Bounding an observable with 2-RDM conditions: one C=N bond of the molecule O=CC1=NC=C1

The molecule C₄H₃NO (SMILES O=CC1=NC=C1, with its heavy atoms numbered from the left). Bond lengths in Å: C3–N 1.29. We keep 4 electrons in 4 atom-centred combinations of RHF/6-31G orbitals, and freeze the other 38. They are 1 = sp(C3→N), 2 = sp(N→C3), 3 = p(C3), 4 = p(N).

H = Σ h_pq E_pq + ½ Σ (pq|rs)(E_pq E_rs − δ_qr E_ps), where E_pq = a_p†a_q + b_p†b_q, and a and b annihilate up and down electrons. Our bounds are for this finite model, defined by these rounded integrals, with h_pq = h_qp, (pq|rs) = (qp|rs) = (rs|pq) and all others zero. All energies are in millihartree.
h11 = −2050, h22 = −2380, h33 = −1767, h44 = −1973, h12 = −689, h34 = −129
(11|11) = 831, (11|22) = 575, (11|33) = 628, (11|44) = 432, (22|22) = 991, (22|33) = 417, (22|44) = 721, (33|33) = 626, (33|44) = 347, (44|44) = 708
(12|12) = 17, (13|13) = 73, (14|14) = 4, (23|23) = 2, (24|24) = 78, (34|34) = 6
(11|12) = 32, (11|34) = −10, (22|12) = 19, (22|34) = −16, (33|12) = 7, (33|34) = −13, (44|12) = −2, (44|34) = −20
(12|34) = 6, (13|14) = 7, (13|23) = 3, (13|24) = 22, (14|23) = 2, (14|24) = 6, (23|24) = 3

We want two-sided bounds on A = S1·S2, the spin correlation of sp(C3→N) and sp(N→C3), in the lowest singlet. Which conditions matter for it? The variational 2-RDM (two-electron reduced density matrix) lower bound, or bootstrap, is a semidefinite program. Its unknowns are the one- and two-body moments (expectation values), and it minimizes ⟨H⟩ under conditions that the true state meets. The moments that it finds, the minimizer, need not be those of any state. They can be taken real, and averaged over spin rotations and the changes of orbitals' signs that leave H unchanged. We start with the sum rules ⟨N⟩ = 4, ⟨E_pq N⟩ = 4⟨E_pq⟩ and ⟨S²⟩ = 0, and with ⟨O†O⟩ ≥ 0 for every O that removes two electrons (the P condition), adds two (Q) or moves one (G). To bound A, we minimize ⟨A⟩ or ⟨−A⟩ instead, with the ceiling ⟨H⟩ ≤ −6531.34, which is just above the energy of the trial state. At each step we try further conditions, going on to larger ones, up to a limit, if none gains much. We shortlist them by their results, and from that list keep the cheapest that narrows the range at least nine tenths as much as the best. Tables also give the gain in the energy bound.

For orbital 1, say, α1 = a1†a1, β1 = b1†b1, α1′ = 1 − α1, n1 = E11, m1 = 2 − n1, q1 = n1 − 1, S1 is its spin, and s1 projects on single occupation. A configuration lists the number of electrons in each orbital. We compare with a trial state, here the lowest singlet eigenvector, at −6531.350. Its main configurations, with their weights rounded down, are 1111 37.6%, 0211 18.7%, 2011 11.2%, 1102 10.4%, 1120 6.7%, 0220 5.4%. Numbers are computed in floating point unless they are called proved. Proved bounds are rounded outwards. Unproved energies and gains can be off by 1 in their last digit, as we round them so that they add up. Working uses the printed numbers, an expectation value given without working uses the unrounded moments, and a 0 may be a small number rounded.

The trial state has ⟨A⟩ = −0.4099. Adding λA to H, made Hermitian, would change its energy by λ⟨A⟩ − ½χλ² to second order, with χ = 0.109 per hartree. So actual states with a small extra energy g can shift ⟨A⟩ by about √(2χg). P, Q and G bound the energy by −6532.691, which is g = 1.351 below the ceiling, and that suggests a range of ±0.0172. Diagonalizing H + λA for all λ shows that actual singlet states within that g shift it by −0.0171 and +0.0172 at most.

Step 1. The range is −0.4344 to −0.3946, a width of 0.0398. We always look at the end that is further from the trial state's value. Here that is the lower end, the minimizer of ⟨A⟩. We show a few of the moments, rounded, in units of 10⁻⁴. We mostly pick ones that differ a lot from the trial state's, or that A or a test below depends on.
moment | meaning | trial state | minimizer
q1 | excess electrons in sp(C3→N) | −999 | −910
q2 | excess electrons in sp(N→C3) | 1000 | 910
s2 | sp(N→C3) singly occupied | 5487 | 5793
q2q3 | excess electrons in sp(N→C3) times excess electrons in p(C3) | 580 | 504
S1·S2 | spin correlation of sp(C3→N) and sp(N→C3) | −4099 | −4344
E21² | a pair from sp(C3→N) to sp(N→C3) | 4253 | 3999
E41E32 | electrons from sp(C3→N) to p(N) and from sp(N→C3) to p(C3) | 172 | 37
Against the trial state, the minimizer changes the terms of H that move no electrons by −9.91. Among the others, it saves most on moving two electrons from sp(C3→N) and sp(N→C3) to p(C3) and p(N) (−0.50), then a pair from sp(C3→N) to sp(N→C3) (−0.43).

In the first two steps we search separately for broken equations ⟨[H, E_pq]⟩ = 0, and may reserve a numbered test for one of them, even if other kinds of test promise more. To find the other numbered tests, we scan thousands of simple inequalities at the minimizer, and pick a few that it breaks, favouring short ones with a large estimated gain.

(1) An eigenstate's energy doesn't change to first order when sp(C3→N) is rotated into sp(N→C3), so ⟨[H, E21]⟩ = 0. We write out the commutator's largest terms, with the moments as plain numbers, and add the others last.
⟨[H, E21]⟩ = ⟨−474 E21 + 382 E21n2 + 222 E21m1 + 663 q2 − 663 q1 + 74 E41E24 − 71 E31E23 + …⟩ = −474(0.9738) + 382(0.5404) + 222(0.5404) + 663(0.091) − 663(−0.091) + 74(−0.5131) − 71(−0.4607) + 7.84 ≈ −11.93, which is impossible.

Erdahl's T1 condition is ⟨O†O + OO†⟩ ≥ 0 for any sum O of products of three annihilators. The three-body terms cancel.
(2) This tests the amplitude for moving two electrons from sp(N→C3) and p(C3) to sp(C3→N) and p(N) with the T1 operators u = a1a2b3, v = a1b1a4 and w = b1a2a3, writing (u,v) for ⟨u†v + vu†⟩.
(u,u) = ⟨α1α2β3 + α1′α2′β3′⟩ = ⟨1 − α1 − α2 − β3 + α1α2 + α1β3 + α2β3⟩ = 10000 − 4545 − 5455 − 4708 + 0 + 1923 + 2785 = 0
(v,v) = ⟨α1β1α4 + α1′β1′α4′⟩ = ⟨1 − α1 − β1 − α4 + α1β1 + α1α4 + β1α4⟩ = 10000 − 4545 − 4545 − 5292 + 1648 + 2467 + 2622 = 2355
(w,w) = ⟨β1α2α3 + β1′α2′α3′⟩ = ⟨1 − β1 − α2 − α3 + β1α2 + β1α3 + α2α3⟩ = 10000 − 4545 − 5455 − 4708 + 2896 + 1923 + 2630 = 2741
(u,v) = ⟨−a4†b1†b3a2⟩ = −105
(u,w) = ⟨−a1†b3†b1a3⟩ = 155
(v,w) = ⟨−a1†a4†a3a2⟩ = −2444
For O = 5u − v − w, (O,O) = 25(0) + 2355 + 2741 − 10(−105) − 10(155) + 2(−2444) = −292, which is impossible. The trial state gives 138.

T2 is like T1, but for products of a creator followed by two annihilators. Braces limit O to some orbitals. Three sets in braces give the orbitals for each of O's three factors. Doublet or quartet limits O to that spin. The Brillouin conditions are ⟨[H, E_pq]⟩ = 0, which holds in any eigenstate.
A condition's cost is its number of Lagrange multipliers: one for an equation or inequality, and r(r + 1)/2 for each spin block with r rows, which makes 424 for P, Q and G.
To search for good orbitals for a type of condition, we estimate the gains of many choices for the end that we look at, solve with up to three of the most promising, and list the best for that end. Other candidates may just take the orbitals of a numbered test. In all we solve with 7 conditions, and list 5.
condition | cost | energy gain | least ⟨A⟩ | greatest ⟨A⟩ | width
(1) alone | 1 | 0.000 | −0.4341 | −0.3948 | 0.0393
quartet T2 on {3,4} | 3 | 0.000 | −0.4344 | −0.3946 | 0.0398
T2 on {4}†{1}{2} | 4 | 0.001 | −0.4324 | −0.3946 | 0.0378
Brillouin conditions | 6 | 0.000 | −0.4341 | −0.3949 | 0.0392
(2) for every choice of orbitals | 24 | 0.000 | −0.4315 | −0.3946 | 0.0369
The Brillouin conditions close 0% of the energy gap, and 2% of the range. We keep (2) for every choice of orbitals.

Step 2. We look at the lower end, the minimizer of ⟨A⟩.
moment | meaning | trial state | minimizer
s2 | sp(N→C3) singly occupied | 5487 | 5764
s4 | p(N) singly occupied | 6771 | 6875
q1q4 | excess electrons in sp(C3→N) times excess electrons in p(N) | 580 | 529
S1·S2 | spin correlation of sp(C3→N) and sp(N→C3) | −4099 | −4315
E21² | a pair from sp(C3→N) to sp(N→C3) | 4253 | 4010

(3) This tests the amplitude for moving two electrons from sp(N→C3) and p(C3) to sp(C3→N) and p(N) with the T1 operators u = a1a4b4 and v = a2a3b4.
(u,u) = ⟨α1α4β4 + α1′α4′β4′⟩ = ⟨1 − α1 − α4 − β4 + α1α4 + α1β4 + α4β4⟩ = 10000 − 4543 − 5287 − 5287 + 2479 + 2616 + 1849 = 1827
(v,v) = ⟨α2α3β4 + α2′α3′β4′⟩ = ⟨1 − α2 − α3 − β4 + α2α3 + α2β4 + α3β4⟩ = 10000 − 5457 − 4713 − 5287 + 2649 + 2674 + 3435 = 3301
(u,v) = ⟨a1†a4†a3a2⟩ = 2481
For O = 4u − 3v, (O,O) = 16(1827) + 9(3301) − 24(2481) = −603, which is impossible. The trial state gives 28.

We solve with 12 conditions, and list 6.
condition | cost | energy gain | least ⟨A⟩ | greatest ⟨A⟩ | width
Brillouin conditions | 6 | 0.000 | −0.4311 | −0.3949 | 0.0362
(3) for every choice of orbitals | 24 | 0.151 | −0.4282 | −0.3960 | 0.0322
T1 on {4}{1,2}{3,4} | 24 | 0.373 | −0.4271 | −0.3969 | 0.0302
T1 on {2}{2,3}{1,3,4} | 39 | 0.219 | −0.4287 | −0.3963 | 0.0324
T2 on {1,2} | 39 | 0.000 | −0.4315 | −0.3946 | 0.0369
T2 on {3}†{1,3}{2,4} | 46 | 0.281 | −0.4272 | −0.3962 | 0.0310
We keep T1 on {4}{1,2}{3,4}.

Step 3. We look at the lower end, the minimizer of ⟨A⟩.
moment | meaning | trial state | minimizer
s2 | sp(N→C3) singly occupied | 5487 | 5712
q1q3 | excess electrons in sp(C3→N) times excess electrons in p(C3) | −586 | −554
S1·S2 | spin correlation of sp(C3→N) and sp(N→C3) | −4099 | −4271
S3·S4 | spin correlation of p(C3) and p(N) | −5063 | −5095
E21² | a pair from sp(C3→N) to sp(N→C3) | 4253 | 4059

(4) This tests the amplitude for moving a pair from sp(C3→N) to p(C3) with the T2 operators u = b1†a3a4 and v = b3†a1a4.
(u,u) = ⟨β1′α3α4 + β1α3′α4′⟩ = ⟨β1 − β1α3 − β1α4 + α3α4⟩ = 4540 − 1915 − 2629 + 4 = 0
(v,v) = ⟨α1β3′α4 + α1′β3α4′⟩ = ⟨β3 − α1β3 + α1α4 − β3α4⟩ = 4708 − 1915 + 2479 − 3401 = 1871
(u,v) = ⟨−a3†b3†b1a1⟩ = 77
For O = 20u − v, (O,O) = 400(0) + 1871 − 40(77) = −1209, which is impossible. The trial state gives 876.

We can ask that a few orbitals have a positive reduced density matrix, with only the electron numbers and spins that the other orbitals can complete. Its higher moments are new unknowns, shared with any other condition on those orbitals.
We solve with 15 conditions, and list 7.
condition | cost | energy gain | least ⟨A⟩ | greatest ⟨A⟩ | width
(4) with any coefficients | 3 | 0.132 | −0.4250 | −0.3973 | 0.0277
Brillouin conditions | 6 | 0.000 | −0.4268 | −0.3972 | 0.0296
doublet T1 on {1}{1,3}{2,4} | 21 | 0.281 | −0.4240 | −0.3984 | 0.0256
(4) for every choice of orbitals | 24 | 0.068 | −0.4256 | −0.3972 | 0.0284
T2 on {1,2}†{3,4}{3,4} | 39 | 0.146 | −0.4248 | −0.3972 | 0.0276
T1 on {2,4}{2,4}{1,3,4} | 58 | 0.356 | −0.4231 | −0.3993 | 0.0238
density matrix of {2,3,4} | 78 | 0.661 | −0.4189 | −0.4024 | 0.0165
We keep the density matrix of {2,3,4}.

Step 4. We look at the lower end, the minimizer of ⟨A⟩. The unit is now 10⁻⁵.
moment | meaning | trial state | minimizer
s1 | sp(C3→N) singly occupied | 54867 | 56068
q1q4 | excess electrons in sp(C3→N) times excess electrons in p(N) | 5799 | 5710
S1·S2 | spin correlation of sp(C3→N) and sp(N→C3) | −40991 | −41895
E21² | a pair from sp(C3→N) to sp(N→C3) | 42525 | 41440
E31² | a pair from sp(C3→N) to p(C3) | −1156 | −1270

(5) This tests the amplitude for moving two electrons from sp(C3→N) and sp(N→C3) to p(C3) and p(N) with the T1 operators u = a1b1a2 and v = b1a3a4.
(u,u) = ⟨α1β1α2 + α1′β1′α2′⟩ = ⟨1 − α1 − β1 − α2 + α1β1 + α1α2 + β1α2⟩ = 25
(v,v) = ⟨β1α3α4 + β1′α3′α4′⟩ = ⟨1 − β1 − α3 − α4 + β1α3 + β1α4 + α3α4⟩ = 104
(u,v) = ⟨−a3†a4†a2a1⟩ = 64
For O = 2u − v, (O,O) = 4(25) + 104 − 4(64) = −52, which is impossible. The trial state gives 1.8.

The stability condition is ⟨[O†, [H, O]]⟩ ≥ 0 for every combination O of the E_pq, which keeps N and S and so can't lower the energy.
We solve with 17 conditions, and list 9.
condition | cost | energy gain | least ⟨A⟩ | greatest ⟨A⟩ | width
(5) with any coefficients | 3 | 0.014 | −0.4188 | −0.4025 | 0.0163
Brillouin conditions | 6 | 0.000 | −0.4188 | −0.4025 | 0.0163
(5) for every choice of orbitals | 24 | 0.014 | −0.4188 | −0.4024 | 0.0164
T2 on {1,2} | 39 | 0.000 | −0.4189 | −0.4024 | 0.0165
quartet T2 on {1,3,4} | 45 | 0.044 | −0.4183 | −0.4029 | 0.0154
density matrix of {1,2,3} | 78 | 0.251 | −0.4136 | −0.4062 | 0.0074
stability condition | 136 | 0.000 | −0.4189 | −0.4024 | 0.0165
quartet T2 on {1,2,3}†{1,3,4}{2,3,4} | 171 | 0.096 | −0.4175 | −0.4036 | 0.0139
all of T1 | 220 | 0.107 | −0.4173 | −0.4037 | 0.0136
We keep the density matrix of {1,2,3}.

T2′ extends T2 by letting each of its two squares add its own single annihilators, on any of the same orbitals, to O.
For comparison, we add whole conditions to P, Q and G in place of ours.
condition | cost | energy gap | width | width with the Brillouin conditions too
all of T1 | 220 | 0.392 | 0.0188 | 0.0184
all of T2′ | 2928 | 0.006 | 0.0038 | 0.0037

For the conditions that we kept, the Lagrange multipliers write A and −A as constants plus terms with nonnegative expectation values (sum-of-squares certificates, too long to print). Rounding them and the trial state, checking in exact arithmetic and rounding the result outwards proves −0.4137 ≤ ⟨A⟩ ≤ −0.4062.